Is there a gap in a four-state chain with the moves 01 ↔ 02, 03 ↔ 22 and 10 ↔ 20?

Each site of an infinite chain has the states |0⟩, |1⟩, |2⟩, |3⟩, and H = Σhᵢ, where hᵢ acts on 2 consecutive sites as P₁ + P₂ + P₃, with orthogonal projectors on
P₁: 2|01⟩ − 3|02⟩
P₂: 2|03⟩ − |22⟩
P₃: 2|10⟩ + |20⟩
Bound Δ, the infimum of the positive spectrum over all finite defects and domain walls between zero-energy states.

All bounds are rounded outwards (lower ones down, upper ones up). The percentage width comes from the printed bounds, as does the percentage after “at least”, which is rounded down.

The moves conserve the count N(1) + N(2) + 2N(3). Up to period 3, the repeating patterns on which no term acts are 0, 1, 3, 12, 13, 23, 112, 113, 123, 132, 133 and 233.

Upper bounds. H maps a finite defect in such patterns only to other shapes and positions of it, and any positive level among these is at least Δ. A search of thousands of defects for low levels gave these examples:
- …000 333…, …000 22 333… and …000 12 333… form a closed class, which stays in place. On it 65H = [[52,−26,0], [−26,58,−30], [0,−30,20]]. Here there is 1 zero mode, and the next level is (65 − 3√65)/65 ≤ 0.6279.
- …000 32 111…, …000 222 111…, …000 122 111…, …000 203 111… and …000 103 111… form a closed class, which stays in place. On it 65H = [[52,−26,0,0,0], [−26,71,−30,−26,0], [0,−30,33,0,−26], [0,−26,0,110,−4], [0,0,−26,−4,124]]. Here the lowest level is at most 0.09599.
- …000 3031 000… belongs to a closed class of 46 shapes, which stays in place. Here the lowest level is at most 0.03225.
- …111 03 111… reaches more than 1000 shapes. Keeping 3, 10, 40, 200, 1000 of them, always adding the narrowest neighbour (widths up to 3, 4, 6, 8, 10), and minimizing ⟨H²⟩/⟨H⟩, which ignores zero modes, gives Δ ≤ 0.106, 0.0488, 0.0283, 0.0217, 0.0189.

On 3 sites, h₁+h₂ splits the strings on which it acts into connected classes:
001 002 (and 9 more with this spectrum): [[4,−6], [−6,9]]/13, eigenvalues 0, 1
003 012 022: [[52,0,−26], [0,20,−30], [−26,−30,58]]/65, characteristic polynomial x(65x² − 130x + 56), eigenvalues 0, (65 − 3√65)/65, (65 + 3√65)/65
010 020: [[72,−4], [−4,58]]/65, characteristic polynomial 65x² − 130x + 64, eigenvalues (65 − √65)/65, (65 + √65)/65
030 210 220: [[4,0,−2], [0,4,2], [−2,2,2]]/5, eigenvalues 0, 4/5, 6/5
032 103 122 203 222: [[4,0,0,0,−2], [0,8,−2,2,0], [0,−2,1,0,0], [0,2,0,5,−2], [−2,0,0,−2,2]]/5, characteristic polynomial x(625x⁴ − 2500x³ + 3225x² − 1450x + 116), eigenvalues 0, 0.101, 0.822, 1.18, 1.90
101 102 201 202: [[72,−30,26,0], [−30,97,0,26], [26,0,33,−30], [0,26,−30,58]]/65, eigenvalues 0, 1 (×2), 2

Lower bounds. Let εₘ be the least nonzero level of m consecutive terms with open ends. Terms more than 1 apart commute, so their products are ≥ 0, and ‖h‖ ≤ 1. Squaring the block and adding its translates, as Knabe did, then gives Δ ≥ (mεₘ − 1)/(m − 1), which no length below makes positive. More flexibly, a semidefinite program makes Σᵢⱼhᵢhⱼ/(m − |i − j|) − γΣhᵢ/m + Y⊗1 − 1⊗Y ≥ 0 on the block, where Y acts on the excited states of m − 1 terms, within each class of strings that they connect. Over all translates Y cancels and only distant products are missing, so H² ≥ γH and Δ ≥ γ.
m | largest matrix | εₘ ≥ | in the class of | unknowns in Y | γ | seconds
2 | 5 | 0.1009 | 032 | 3 | fails (≈ −0.12) | 0.02
3 | 12 | 0.0492 | 0303 | 35 | fails (≈ −0.0099) | 0.05
4 | 29 | 0.0334 | 03032 | 293 | 0.00656 | 0.8
5 | 70 | 0.0264 | 030303 | 2157 | 0.0107 | 8

What mattered at m = 4. Each version of that inequality is limited by a worst block state (uncertified), whose products at distance 0, 1, … add up to about the best γ, in units of its energy. With Y = 0 it has 17, 41, 33, 9% of its energy on successive terms, whereas Y forces equal shares.
version | % of its energy in the leading parts of h | products by distance | γ
Y = 0 | P₂: 54, P₃: 46 | 1.000, −1.289, 0.001, ≈0 | none
no products beyond distance 1 | P₂: 52, P₃: 48 | 1.000, −1.019 | none
full | P₂: 52, P₃: 48 | 1.0000, −1.0031, 0.0071, 0.0026 | 0.00656

So 0.0107 ≤ Δ ≤ 0.0189, a width of 43% of the upper bound. The level ε₅ exceeds Δ by at least 39%.